Ground state of 28 particles with the Riesz repulsion 1/r² on a prolate spheroid

28 identical classical particles lie on the spheroid ρ² + (z/3)² = 1 (ρ is the distance from the z axis). Each of the 378 pairs adds v = 1/r², with r the straight-line distance. Enclose the lowest energy E₀ over all configurations.

Bounds are rounded outwards (lower ones down, upper ones up). Gaps come from the printed bounds.

The tangent in r² at r = 4.32 gives v ≥ 0.10716 − 0.0028713r² (rounded outwards). All points lie in a ball of squared radius 9, so Σ_pairs r² ≤ 7056, and E₀ ≥ 20.2. A regular 28-gon at ρ = 1 has the distances 0.224, 0.445, 0.661, 0.868, 1.064, 1.247, 1.414, 1.564, 1.693, 1.802, 1.888, 1.95, 1.987, 2. Unrounded, they give v = 19.94, 5.049, 2.292, 1.328, 0.8832, 0.6431, 0.5000, 0.4090, 0.3487, 0.3080, 0.2806, 0.2630, 0.2532, 0.2500, so E₀ ≤ 914.

The best of 600 numerical descents (point group C2), with its particles grouped by place on the meridian, and with distances and energies from the unrounded positions:
particles | ρ | z | azimuths φ (°) | nearest r | Σv within
1 | 0.066 | 2.993 | 7 | 0.84 | 0
3 | 0.58 to 0.63 | 2.33 to 2.45 | 79 182 287 | 0.84 to 0.9 | 2.882
1 | 0.776 | 1.891 | 3 | 0.971 | 0
2 | 0.85 to 0.86 | 1.55 to 1.58 | 141 223 | 1.04 to 1.06 | 0.793
2 | 0.91 | 1.22 to 1.28 | 64 301 | 1.08 to 1.09 | 0.389
4 | 0.97 to 0.99 | 0.51 to 0.68 | 0 117 183 250 | 1.07 to 1.09 | 3.042
2 | 1 | −0.01 to 0.01 | 52 307 | 1.092 | 0.398
4 | 0.97 to 0.99 | −0.68 to −0.51 | 109 175 242 359 | 1.07 to 1.09 | 3.042
2 | 0.91 | −1.28 to −1.22 | 58 294 | 1.08 to 1.09 | 0.389
2 | 0.85 to 0.86 | −1.58 to −1.55 | 136 218 | 1.04 to 1.06 | 0.793
1 | 0.776 | −1.891 | 355 | 0.971 | 0
3 | 0.58 to 0.63 | −2.45 to −2.33 | 72 177 280 | 0.84 to 0.9 | 2.882
1 | 0.066 | −2.993 | 351 | 0.84 | 0
Pairs between rows add 104.932. The total, verified and rounded up, gives E₀ ≤ 119.55.

Let K(x, x′) = Σ_m K_m(s, s′) cos m(φ − φ′), s being the place on the meridian. If each K_m is a positive semidefinite form in a few functions of s, then Σ_ij K, with i = j included, is a sum of squares. Subtracting it and sharing the one-body terms among the pairs gives E₀ ≥ 378 min [v − 2K(x, x′) + W(x) + W(x′)] with W = −K(x, x)/27. With functions adapted to the trial configuration above, a semidefinite program picks K at sampled positions, and the minimum is then bounded rigorously on small cells that cover all positions. Its dual, the relaxed optimum, is a pair distribution that no configuration need have. The table gives its (uncertified) particle count and mean z in zones cut midway between the rows above, omitting zones with under 0.01 and merging neighbours whose means nearly coincide. Gaps are relative to 28a|v′(a)| = 48.9, with a = 1.07 the median nearest distance.
functions for m = 0, 1, … | relaxed optimum | lower bound | gap | seconds
7 4 1 | 2.2 at 2.91, 1.68 at 2.42, 0.98 at 1.91, 1.13 at 1.45, 4.77 at 1.17, 2.46 at 0.52, 1.62 at ≈0, 2.33 at −0.53, 4.07 at −1.12, 1.92 at −1.44, 0.98 at −1.9, 1.6 at −2.43, 2.26 at −2.9 | 98.2 | 44% | 5.1
9 6 4 1 | 2.22 at 2.89, 0.37 at 2.45, 3.28 at 1.89, 1.95 at 1.6, 0.85 at 1.14, 3.95 at 0.63, 2.53 at 0.03, 4.09 at −0.61, 1.29 at −1.22, 1.67 at −1.62, 3.19 at −1.9, 0.38 at −2.46, 2.23 at −2.88 | 110.58 | 18% | 5.8
12 10 8 5 3 | 1.36 at 3, 4.02 at 2.2, 0.84 at 1.52, 3.59 at 1.19, 2.69 at 0.54, 3.15 at −0.01, 2.52 at −0.56, 3.59 at −1.19, 0.79 at −1.51, 4.09 at −2.19, 1.36 at −3 | 117.85 | 3.5% | 6.8
13 12 12 11 9 7 4 1 | 1.11 at 3, 3.16 at 2.33, 0.93 at 1.88, 1.2 at 1.58, 2.92 at 1.24, 3.49 at 0.56, 2.36 at ≈0, 3.51 at −0.56, 2.98 at −1.25, 1.11 at −1.59, 0.96 at −1.88, 3.16 at −2.33, 1.11 at −3 | 118.68 | 1.8% | 19
13 12 12 12 11 8 6 3 | 1.11 at 3, 3.15 at 2.33, 0.85 at 1.91, 1.44 at 1.57, 2.86 at 1.23, 3.31 at 0.56, 2.51 at ≈0, 3.37 at −0.55, 2.89 at −1.23, 1.44 at −1.58, 0.79 at −1.91, 3.17 at −2.33, 1.11 at −3 | 118.76 | 1.6% | 12

A harmonic costs nothing on a thin ring where its own sum vanishes. On the trial's first row of 4, the unrounded angles give Σ_ij cos m(φ − φ′) = 0.66, 0.43, 3.57, 3.25, 3.29, 12.62, 0.3 for m = 1 to 7. Of the best kernel's gap of 0.79 (with shares from unrounded values), 18% is the trial's Σ_ij K, led by m = 0 (5%), m = 2 (5%) and m = 1 (4%). Passing from sampled positions to whole cells loses 38%, and the rest is pairs above the minimum.

The number n of particles with |z| < 3 cos(13π/32) ≈ 0.871 is 10 in the trial and 9.11 in the best kernel's relaxed optimum. Adding up the table's zones by their means would give 9.19, but the cut runs through a zone. Once n is fixed, pairs with two, one or no particles there can have separate minima. For n = 10 a new kernel gives 45 × 0.31452 + 180 × 0.31417 + 153 × 0.31401 ≥ 118.74. One more kernel is made for n = 0 to 9 together and one for n = 11 to 28 together (28 s in all), and each n takes the best bound from any kernel, the earlier ones included:
n | E, at least
0 | 118.80
1 | 118.79
2 to 3 | 118.78
4 | 118.77
5 to 11 | 118.76
12 | 118.79
13 | 118.82
14 | 118.84
15 | 118.87
16 | 118.89
17 | 118.92
18 | 118.94
19 | 118.96
20 | 118.98
21 | 119.00
22 | 119.02
23 | 119.04
24 | 119.05
25 | 119.07
26 | 119.08
27 | 119.10
28 | 119.11
No value of n is ruled out. In all, 118.76 ≤ E₀ ≤ 119.55, a gap of 1.6% against the tangent's 203%.